Bounds on the magnetization curve of the mixed-spin (1/2, 1) Heisenberg antiferromagnet on a partly triangle-decorated hyperhoneycomb lattice, J = (1, 1, 1)

Spins 1/2 (A sites) and 1 (B sites) sit on the infinite hyperhoneycomb lattice with an extra site joined to both ends of each bond of one kind. Its 3D cell has eight sites (A1 to A4, B1 to B4), and A4(0,0,1) is A4 shifted by (0,0,1) cells. Each cell's 14 bonds form three symmetry classes:
class 1, J₁ = 1: A1–A2, A3–A4(0,0,1) (original bonds, making dimers)
class 2, J₂ = 1: A1–A4, A1–A4(0,1,0), A2–A3, A2–A3(−1,0,0) (original bonds, making chains)
class 3, J₃ = 1: A1–B1, A1–B2, A2–B3, A2–B4(−1,0,0), A3–B3, A3–B4, A4–B1(0,−1,0), A4–B2 (making chains)
H = Σ J Sᵢ·Sⱼ − h Σ Sᶻᵢ counts each bond once, with ħ = 1. Bound the ground-state energy per site e at every h ≥ 0, and the field h* at which all spins become polarized.

Decimal bounds and ranges are rounded outwards (lower ends down, upper ends up). Gaps and the trial energy's size come from the rounded bounds.

Let c₁, c₂, c₃ be the mean of ⟨S·S⟩ over each class, and m that of ⟨Sᶻ⟩, which by site letter is m = (1/2)m(A) + (1/2)m(B). Then e = (1/4)c₁ + (1/2)c₂ + c₃ − hm. A piece with total spin T has Tᶻ ≤ T, so any rising line under its levels, plotted against T, is an operator inequality in Tᶻ. Averaged over the piece's symmetry copies, it holds for these means in any state. S₁, S₂, … are a piece's spins as listed, and a sum of spins shares its letter with its quantum number.

The bond A1–A2 has levels −3/4, 1/4 at T = 0, 1, so c₁ ≥ max[−3/4, 2m(A) − 3/4].
The bond A1–A4 likewise gives c₂ ≥ max[−3/4, 2m(A) − 3/4].
The bond A1–B1 has levels −1, 1/2 at T = 1/2, 3/2, so c₃ ≥ max[−1, (3/2)m(A) + (3/2)m(B) − 7/4].
(a) On the triangle {A1, A4, B2}, T = S₁+S₂+S₃ gives S₁·S₂ + S₁·S₃ + S₂·S₃ = (1/2)T(T+1) − 7/4. Its lowest level for each T is −7/4, −3/4, 5/4 at T = 0, 1, 2, and Tᶻ averages to 2m(A) + m(B). So
  c₂ + 2c₃ ≥ max[−7/4, 2m(A) + m(B) − 7/4, 4m(A) + 2m(B) − 11/4].
(b) On the 5-site piece {A1, A2, B1, A4, B2}, K = S₄+S₅, L = S₂+S₃+K and T = S₁+L give 3S₁·L + S₄·S₅ = (3/2)T(T+1) − (3/2)L(L+1) + (1/2)K(K+1) − 5/2. Its lowest level for each T is −4, −11/2, −11/2, 5 at T = 1/2, 3/2, 5/2, 7/2, and Tᶻ averages to 3m(A) + 2m(B). So
  3c₁ + 3c₂ + 7c₃ ≥ max[−11/2, (63/2)m(A) + 21m(B) − 127/4].

Minimizing e under these, with c₁ ≤ 1/4, c₂ ≤ 1/4, c₃ ≤ 1/2, |m(A)| ≤ 1/2 and |m(B)| ≤ 1, gives a broken line:
h | optimal c₁, c₂, c₃ | optimal m(A), m(B) | e ≥
0 to 5/6 | 1/12, −3/4, −1/2 | −1/2, 1 | −41/48 − (1/4)h
5/6 to 2 | −3/4, −3/4, −1/7 | −1/7, 1 | −79/112 − (3/7)h
2 to 5 | −3/4, −1/4, −1/4 | 0, 1 | −9/16 − (1/2)h
above 5 | 1/4, 1/4, 1/2 | 1/2, 1 | 11/16 − (3/4)h
As e is concave in h, and its slope is at least −3/4, only the corners need proof, each by a positive combination of the inequalities:
  h = 0: e = (1/24)c₂ + (5/24)(c₂ + 2c₃) + (1/12)(3c₁ + 3c₂ + 7c₃) ≥ −1/32 − 35/96 − 11/24 = −41/48
  h = 5/6: e = (5/24)(−m(B)) + (1/24)c₂ + (5/24)(c₂ + 2c₃ − 2m(A) − m(B)) + (1/12)(3c₁ + 3c₂ + 7c₃) ≥ −5/24 − 1/32 − 35/96 − 11/24 = −17/16
  h = 2: e = (1/2)(−m(B)) + (1/4)c₁ + (1/2)(c₂ + 2c₃ − 2m(A) − m(B)) ≥ −1/2 − 3/16 − 7/8 = −25/16
  h = 5: e = (3/2)(−m(B)) + (1/4)(c₁ − 2m(A)) + (1/2)(c₂ + 2c₃ − 4m(A) − 2m(B)) ≥ −3/2 − 3/16 − 11/8 = −49/16

Trial states give upper bounds. In the cone state the spins have azimuth 0° at A1, 180° at A2, 180° at A3, 0° at A4, 180° at B1, 180° at B2, 0° at B3, 0° at B4 in every cell, and one polar angle θ. So e ≤ −(7/16) sin²θ + (11/16) cos²θ − (3/4)h cos θ, which is least at cos θ = (1/3)h, up to 1.
State 1 has A1, A4, B3 and B4 down and the rest up: c₁ = −1/4, c₂ = 1/4, c₃ = −1/2 and m = 0, so e ≤ −7/16.
State 2 has A1 and A3 down and the rest up: c₁ = −1/4, c₂ = −1/4, c₃ = 0 and m = 1/2, so e ≤ −3/16 − (1/2)h.
State 3 has all spins up: c₁ = 1/4, c₂ = 1/4, c₃ = 1/2 and m = 3/4, so e ≤ 11/16 − (3/4)h.

The pieces are added one at a time below. Gaps are relative to 0.437, the size of the trial energy at h = 0. The last column is what the inequalities allow once e is at most the trial energy, before that is rounded.
h | e ≥ from bonds | with (a) | with (b) | e ≤ | gap | m over its saturated value
0 | −1.563 | −1.063 | −0.855 | −0.437 (state 1) | 96% | ≤ 0.70
1 | −1.813 | −1.313 | −1.134 | −0.687 (state 2) | 102% | ≤ 0.80
2 | −2.063 | −1.563 | −1.563 | −1.187 (state 2) | 86% | 0.22 to 0.84
3 | −2.313 | −2.063 | −2.063 | −1.687 (state 2) | 86% | 0.38 to 0.92
4 | −2.813 | −2.563 | −2.563 | −2.312 (state 3) | 57% | 0.52 to 1.00

Above h = 5 the lower bound equals the polarized state's energy, so h* ≤ 5. The cone is lower than that state up to h = 3. Small tilts εu, with u = −1, 1, −1, 1, 0, 0, 0, 0 on A1, A2, A3, A4, B1, B2, B3, B4, do better. As Σ(uᵢ − uⱼ)² is 8, 16 and 8 by class, they change a cell's energy by ε²/2 times hΣSᵢuᵢ² − ΣJSᵢSⱼ(uᵢ − uⱼ)² = 2h − 10, which is negative for h < 5. So h* = 5 exactly.